5-state Potts model on the kagome lattice, with J₁, J₂ and J₃′

The infinite kagome lattice consists of the integer points (x, y) with x and y not both even, with metric R² = x² + xy + y². Each site has one of 5 colours s, and H = Σ J δ(sᵢ, sⱼ), counting each pair once, with couplings labelled by symmetry class.

class | R² | example | pairs per site
1 | 1 | (1,0) to (0,1) | 2
2 | 3 | (−1,0) to (0,1) | 2
3′ | 4 | (−1,0) to (1,0), no site at its midpoint | 1

Bound the ground-state energy per site, E₀, for (J₁, J₂, J₃′) = (−5, 4, −1), (−12, 5, 3) and (−4, 1, 1).

With spatial averages P = ⟨δ(sᵢ, sⱼ)⟩, the energy per site is E = 2J₁P₁ + 2J₂P₂ + J₃′P₃′. An inequality that holds in every state of a small cluster can be averaged over all the cluster's symmetry images. That makes it a linear constraint on these moments in any configuration, periodic or not. Below, a, b, c, … are the values on a cluster's sites, in order, and brackets give the classes of their pairs. Each step adds a constraint that the last optimum violates, and minimizes E again. The steps were picked from a wider search, with the final certificate known.

For (−5, 4, −1), E = −10P₁ + 8P₂ − P₃′. Term by term, E ≥ −11 at the moments (P₁, P₂, P₃′) = (1, 0, 1).
On the triangle a (1,0), b (−1,1), c (0,1) [ac, bc in class 1; ab in 2], weights 1, 1, −1 give ⟨Σ N²⟩ = 3 − 4P₁ + 2P₂ ≥ 1, or L₁ = 1 − 2P₁ + P₂ ≥ 0. Here N is the total weight of the sites of one colour, and 5 integers with a given sum have the least Σ N² when as equal as possible. It was −1 at the last optimum; now linear programming gives E ≥ −6 at (1/2, 0, 1).
On the right triangle a (−1,0), b (1,0), c (0,1) [bc in 1; ac in 2; ab in 3′], weights 1, −1, 1 give ⟨Σ N²⟩ = 3 − 2P₁ + 2P₂ − 2P₃′ ≥ 1, or L₂ = 1 − P₁ + P₂ − P₃′ ≥ 0. It was −1/2; now E ≥ −11/2 at (1/2, 0, 1/2).
On a (1,−1), b (−1,0), c (1,0), d (0,1) [ac, cd in 1; ab, ad, bd in 2; bc in 3′], weights 1, 1, −1, 1 give ⟨Σ N²⟩ = 4 − 4P₁ + 6P₂ − 2P₃′ ≥ 1+1, or L₃ = 1 − 2P₁ + 3P₂ − P₃′ ≥ 0. It was −1/2; now E ≥ −5 at (1/2, 0, 0).
The certificate is E + 5 = 4L₁ + L₃ + P₂, in which no term is negative. From above, a search of periodic cells suggests colour 1 at (1,0), (0,1), (1,1); colour 2 at (3,0), (2,1), (3,1); otherwise colour 3, with periods (2,2), (−2,4) (9-site √3×√3 cell). Per cell 9 of 18, 0 of 18 and 0 of 9 pairs are alike, which matches the optimum, so E₀ = −5.
Relative to the ordering energy (a uniformly random configuration’s energy minus this one’s), −3/5 + 5 = 22/5, the gap went 136%, 23%, 11%, 0, and dropping one constraint reopens it to 53% (L₁) or 11% (L₃). For general couplings the multipliers are J₃′ − J₁ on L₁, −J₃′ on L₃ and J₁ + 2J₂ + 2J₃′ on P₂. Varying J₃′ alone, the proof holds for −3/2 ≤ J₃′ ≤ 0.

For (−12, 5, 3), E = −24P₁ + 10P₂ + 3P₃′. With L₁ to L₃, E ≥ −14 at (1, 1, 0).
On the sites of L₂, weights 1, 1, −1 give ⟨Σ N²⟩ = 3 − 2P₁ − 2P₂ + 2P₃′ ≥ 1, or L₄ = 1 − P₁ − P₂ + P₃′ ≥ 0. It was −1; now E ≥ −38/3 at (2/3, 1/3, 0).
The certificate is E + 38/3 = (34/3)L₁ + (4/3)L₄ + (5/3)P₃′. Take colour 1 at (1,0), (0,1), (1,1), (3,2), (1,3), (2,3); otherwise colour 2, with periods (4,0), (0,4) (12-site 2×2 cell). Per cell 16 of 24, 8 of 24 and 0 of 12 pairs are alike, which matches the optimum, so E₀ = −38/3.
Relative to the ordering energy, −11/5 + 38/3 = 157/15, the gap went 13%, 0, and dropping one constraint reopens it to 46% (L₁) or 13% (L₄). The simpler choice of colour 1 at (1,0), (0,1), (1,1); colour 2 at (3,0), (2,1), (3,1); otherwise colour 3, with periods (2,2), (−2,4) (9-site √3×√3 cell) has moments (1/2, 0, 0), so the certificate's nonzero term is L₄ = 1/2, and it lies (4/3)·(1/2) = 2/3 above the lower bound.

For (−4, 1, 1), E = −8P₁ + 2P₂ + P₃′. With L₁ to L₄, E ≥ −5 at (1, 1, 1).
The certificate is E + 5 = 3L₁ + L₄ + (1 − P₁). Take colour 1 everywhere. Per cell 6 of 6, 6 of 6 and 3 of 3 pairs are alike, which matches the optimum, so E₀ = −5.
Relative to the ordering energy, −1 + 5 = 4, dropping one constraint reopens the gap to 38% (L₁) or 25% (L₄). As P₂ = 1 + L₁ − 2(1 − P₁), and P₂ ≤ 1 always, any configuration within ε of E₀ has 1 − 2ε ≤ P₂ ≤ 1.

The searches whose results were kept took under 0.01 s, with candidate clusters and inequalities already listed.